Weighted clusters for the spin-1/2 ring-exchange model on the J₁–J₂ triangular lattice, J = (1, 0.3), K = −0.2

Spins 1/2 sit on the infinite J₁–J₂ triangular lattice. Its 2D cell has one site (A), and A(1,0) is A shifted by (1,0) cells. Each cell's six bonds form two symmetry classes:
class 1, J₁ = 1: A–A(1,0), A–A(0,1), A–A(1,−1) (first neighbours, making a connected net)
class 2, J₂ = 0.3: A–A(1,1), A–A(2,−1), A–A(1,−2) (second neighbours, making separate nets)
H = Σ J Sᵢ·Sⱼ + K Σ R counts each bond once, with K = −0.2 and ħ = 1. Each cell has a term R on the rings A–A(0,1)–A(1,0)–A(1,−1), A–A(0,1)–A(1,1)–A(1,0) and A–A(1,−1)–A(2,−1)–A(1,0). It is the cyclic permutation of the four spins plus its inverse. Bound the ground-state energy per site, e.

Bounds are rounded outwards (lower ones down, upper ones up), and a tiny safety margin can shift even round values. Gaps and percentages come from the printed numbers.

Let c₁, c₂ be the means of ⟨S·S⟩ over each class and r that of ⟨R⟩ over the rings. Then e = 3c₁ + 0.9 c₂ − 0.6 r. One bond has S·S = −3/4, 1/4 at total spin 0, 1, with levels −0.75, 0.25 in class 1; −0.225, 0.075 in class 2. R lies between −2 and 2. Term by term, e ≥ −3 × 0.75 − 3 × 0.225 − 3 × 0.4 = −4.1250.

Any state bounds e from above. These repeat a unit along the given cell vectors, perhaps with commuting or disjoint gates on top, so that interval arithmetic can evaluate them on the infinite lattice.
optimized unit | repeated by | e ≤
three unentangled spins | (1,0) (1,−3) | −0.3375 + 10⁻⁶
one 16-site cluster | (3,2) (2,−4) | −0.5083
one 16-site cluster joined by three 4-site gates | (3,2) (2,−4) | −0.5165

For Anderson's cluster bound, spread one cell's total couplings, 3 for c₁, 0.9 for c₂ and −0.6 for r, over the matching terms in a cluster, to make an operator W. Averaged over its symmetry copies, ⟨W⟩ = e in the ground state, so e ≥ λ for its lowest eigenvalue λ. The weights can be tuned, and other terms added with weights that cancel over equivalent places, since neither changes that average. These are six of 46 clusters tried with tuned weights, each the best trade-off of bound and simplicity in its size range, except V, picked as a weaker contrast:
I, A with five of its twelve neighbours: A, A(−1,0), A(0,−1), A(−1,1), A(0,1), A(1,−1)
II, a class-1 triangle with five of its 18 neighbours: A, A(1,0), A(0,1), A(−1,1), A(1,1), A(1,−1), A(2,0), A(2,−1)
III, a square with seven of its 23 neighbours: A, A(1,0), A(0,2), A(−1,2), A(0,1), A(1,1), A(−1,1), A(−1,0), A(2,0), A(1,2), A(−2,2)
IV, A with its twelve neighbours: A, A(1,0), A(−1,0), A(0,1), A(0,−1), A(1,−1), A(−1,1), A(1,1), A(−1,−1), A(2,−1), A(−2,1), A(1,−2), A(−1,2)
V, a tetrahedron with nine of its 21 neighbours: A, A(1,0), A(0,−1), A(−1,1), A(2,0), A(0,−2), A(−2,2), A(1,1), A(−1,−1), A(2,−1), A(−2,1), A(1,−2), A(−1,2)
VI, a tetrahedron with twelve of its 20 neighbours: A, A(1,0), A(0,1), A(1,1), A(2,−1), A(−1,2), A(−1,−1), A(2,2), A(2,0), A(1,−1), A(−1,1), A(0,2), A(−1,0), A(0,−1), A(2,1), A(1,2)

The table has certified lower bounds on e, with the number of free weights in brackets. The gap is from a row's best bound to the best trial state's energy, relative to 0.3665, that state's depth below the infinite-temperature energy −0.15.
cluster | sites | bonds by class | equal weights | tuned weights | added pair terms | added four-site terms | gap | seconds
I | 6 | 9+4 | −1.2666 | −0.8918 (7) | none free | −0.8045 (18) | 79% | <0.1
II | 8 | 14+7 | −1.0610 | −0.7524 (13) | −0.7447 (15) | −0.7054 (78) | 52% | 0.3
III | 11 | 20+12 | −0.8877 | −0.7057 (10) | −0.7015 (14) | −0.6646 (142) | 40% | 7
IV | 13 | 24+18 | −0.7578 | −0.6759 (5) | −0.6759 (6) | −0.6542 (52) | 38% | 7
V | 13 | 18+15 | −2.0443 | −1.0309 (6) | −0.9926 (10) | −0.9697 (83) | 124% | 16
VI | 16 | 33+21 | −0.8664 | −0.6591 (21) | −0.6533 (35) | not run | 37% | 42
On VI, tuned weights close 59% of the gap from −0.8664 and added pair terms 1.7%. The 11 sites of III beat the 13 of V by 0.3051.

Number the sites of IV from 1 to 13. Each row's terms share its weight evenly.
for | terms | equal weight | mean in a ground state of that W | tuned weight
c₁ | 1–2, 1–3, 1–4, 1–5, 1–6, 1–7 | 0.75 | −0.164 | 2.244
c₁ | 2–4, 2–6, 3–5, 3–7, 4–7, 5–6 | 0.75 | −0.123 | 0.455
c₁ | 2–8, 2–10, 3–9, 3–11, 4–8, 4–13, 5–9, 5–12, 6–10, 6–12, 7–11, 7–13 | 1.5 | −0.247 | 0.301
c₂ | 1–8, 1–9, 1–10, 1–11, 1–12, 1–13 | 0.3 | 0.035 | 0.483
c₂ | 2–5, 2–7, 3–4, 3–6, 4–6, 5–7 | 0.3 | −0.012 | 0.398
c₂ | 8–10, 8–13, 9–11, 9–12, 10–12, 11–13 | 0.3 | −0.128 | 0.019
r | 1–4–2–6, 3–5–6–1, 3–7–1–5, 3–7–4–1, 5–1–2–6, 7–1–2–4 | −0.3 | 0.176 | −0.306
r | 1–4–8–2, 1–6–10–2, 5–1–6–12, 7–13–4–1, 9–3–1–5, 11–3–1–7 | −0.3 | 0.289 | −0.294
Equal weights let c₁ be −0.247 on 2–8 but −0.123 on the equivalent 2–4. Tuning gives these two terms the weights 0.025 and 0.076, and both means become −0.182 in a mixture of the tuned W's lowest states. For total Sᶻ = 1/2, 3/2, 5/2, 7/2, 9/2, W's lowest levels are −0.6760, −0.6760, −0.6760, −0.5939, −0.5189, and no other sector goes below the least of them. With these rounded weights, interval Cholesky factorization proves W ≥ −0.6761, so e ≥ −0.6761. The table's −0.6759 comes from a separate certificate, with the weights tuned to seven decimals.

The best lower bound is the table's entry for VI with added pair terms, whose certificate isn't printed. So −0.6533 ≤ e ≤ −0.5165, which is 0.1790 to 0.3158 below the unentangled state's −0.3375. Diagonalizing 16 sites with periods (4,−4) (1,3) gives an uncertified −0.6118.
uncertified mean | optimum of cluster VI | best trial state | difference × coefficient in e
c₁ | −0.1836 | −0.1630 | 0.0618
c₂ | 0.0788 | 0.0547 | −0.0217
r | 0.2889 | 0.1281 | 0.0965
The last column adds up to 0.1366, which differs from cluster VI's gap of 0.1368 owing to rounding.

Retuning cluster IV, without added terms, at other values of K gives these bounds, beside its uncertified means:
K | e ≥ | c₁ | c₂ | r
−0.8 | −3.8251 | 0.25 | 0.25 | 2.00
−0.6 | −2.6251 | 0.25 | 0.25 | 2.00
−0.4 | −1.4251 | 0.25 | 0.25 | 2.00
0 | −0.5619 | −0.17 | −0.04 | 0.06
0.2 | −0.9999 | −0.12 | −0.04 | −0.98
0.6 | −2.1878 | −0.12 | −0.05 | −0.99
Used as a trial state at another K, the original ground state has energy e + (3r)(K + 0.2), which can't be below that row's bound. Since e ≤ −0.5165, K = 0 gives r ≥ (−0.5619 + 0.5165)/0.6 ≥ −0.076 and K = −0.4 gives r ≤ (−1.4251 + 0.5165)/(−0.6) ≤ 1.515.